Gap of an XYZ ferromagnet at its factorizing field on the tetragonal lattice

Spins ½ sit on the tetragonal lattice (each site has 4 in-plane bonds and 2 interlayer bonds). H sums a term h over the bonds: P + Q on in-plane bonds and 2P + 2Q on interlayer bonds, where P projects on 2|↑↑⟩ − 3|↓↓⟩ and Q on the singlet. Bound the least nonzero level Δ in the limit of large tori.

All bounds are rounded outwards (lower ones down, upper ones up). The percentage width comes from the printed bounds.

In Pauli matrices, h = 1/2 − (25/52)XX′ − (1/52)YY′ − (5/52)(Z + Z′) on in-plane bonds and h = 1 − (25/26)XX′ − (1/26)YY′ − (5/26)(Z + Z′) on interlayer bonds. The two uniform products of |↑⟩ ± (√6/3)|↓⟩ have zero energy, and overlap by 1/5 per site. This H also governs the second moments of a random circuit of Haar gates on sites of dimension 5.

Upper bounds. Call one ground state's spin 0 and the orthogonal spin 1. Then h on in-plane bonds gives 01 the energy 25/26 and 11 the energy 1/13, with amplitude −1/26 for 01 ↔ 10 and −√6/13 for 01 ↔ 11; h on interlayer bonds gives 01 the energy 25/13 and 11 the energy 2/13, with amplitude −1/13 for 01 ↔ 10 and −2√6/13 for 01 ↔ 11. Waves of a few flips become orthogonal to both ground states on large tori. One flip spread evenly over all sites costs 4 × 12/13 + 2 × 24/13 = 96/13. The normalized uniform waves of one flip, two on in-plane bonds and two on interlayer bonds have the matrix [[96/13,−4√3/13,−4√6/13], [−4√3/13,176/13,0], [−4√6/13,0,152/13]], whose lowest level gives Δ ≤ 7.22. Bloch waves of all configurations within 1, 2 moves of one flip (4, 28 per cell, 0.02 s) give 7.22, 7.21, and 96.3% of the best one's weight is on single flips. Allowing up to 4 moves gains nothing in the first 3 digits.

Lower bounds come from H² ≥ γH. In H², products of disjoint bonds are ≥ 0, and adjacent ones obey {h,h′} ≥ −c(h + h′), with c set by the worse parity sector of three spins:
in-plane then in-plane, on ↑↑↑, ↓↓↑, ↓↑↓, ↑↓↓: h + h′ = [[16,−12,0,−12], [−12,31,−13,0], [0,−13,26,−13], [−12,0,−13,31]]/26, {h,h′} = [[128,−252,312,−252], [−252,468,−403,313], [312,−403,338,−403], [−252,313,−403,468]]/676, c = 5/26
in-plane then interlayer, on ↑↑↑, ↓↓↑, ↓↑↓, ↑↓↓: h + h′ = [[24,−12,0,−24], [−12,44,−26,0], [0,−26,39,−13], [−24,0,−13,49]]/26, {h,h′} = [[128,−252,312,−252], [−252,468,−403,313], [312,−403,338,−403], [−252,313,−403,468]]/338, c = 5√2/26 ≤ 0.272
interlayer then interlayer, on ↑↑↑, ↓↓↑, ↓↑↓, ↑↓↓: h + h′ = [[16,−12,0,−12], [−12,31,−13,0], [0,−13,26,−13], [−12,0,−13,31]]/13, {h,h′} = [[128,−252,312,−252], [−252,468,−403,313], [312,−403,338,−403], [−252,313,−403,468]]/169, c = 5/13
Also h² = h on in-plane bonds and h² = 2h on interlayer bonds. So the weakest bonds, the in-plane ones, are left with γ = 1 − 6 × 5/26 − 4 × 0.272 ≈ −1.2, which proves nothing.

Knabe's argument squares the star of bonds at each site, which counts each adjacent pair once and each h² twice. The star of 6 has gap ≥ 0.953. Then the weakest bonds, the interlayer ones, are left with γ = 0.953 + 0.953 − 2 ≈ −0.094, which proves nothing.
The squares of bonds have gap (39 − √269)/13 ≥ 1.738 or (26 − 5√2)/13 ≥ 1.456. Square each instead, correct the count of h², and pay c for the adjacent pairs left over. Then the weakest bonds, the interlayer ones, are left with γ = 4 × 1.738 − 6 − 2 × 5/13, and Δ ≥ 0.182.

A semidefinite program instead splits H² − γH, sharing out its nearby products and each P and Q among clusters so that every cluster's operator is ≥ 0:
clusters added | shapes so far | unknown weights | Δ ≥ | seconds
three connected sites | 4 | 10 | fails (≈ −1.1) | 0.01
a site with its neighbours and all their mutual bonds | 5 | 18 | 0.900 | 0.1
loops of 4 sites | 7 | 29 | 3.32 | 0.2
all connected sets of 4 | 21 | 125 | 3.33 | 0.3
all connected sets of 5 | 80 | 839 | 3.92 | 3
two loops with a common bond, up to 7 sites | 85 | 918 | 6.84 | 3
Without the products of disjoint bonds, the last row would give 0.900.

So 6.84 ≤ Δ ≤ 7.21, a width of 5.1% of the upper bound.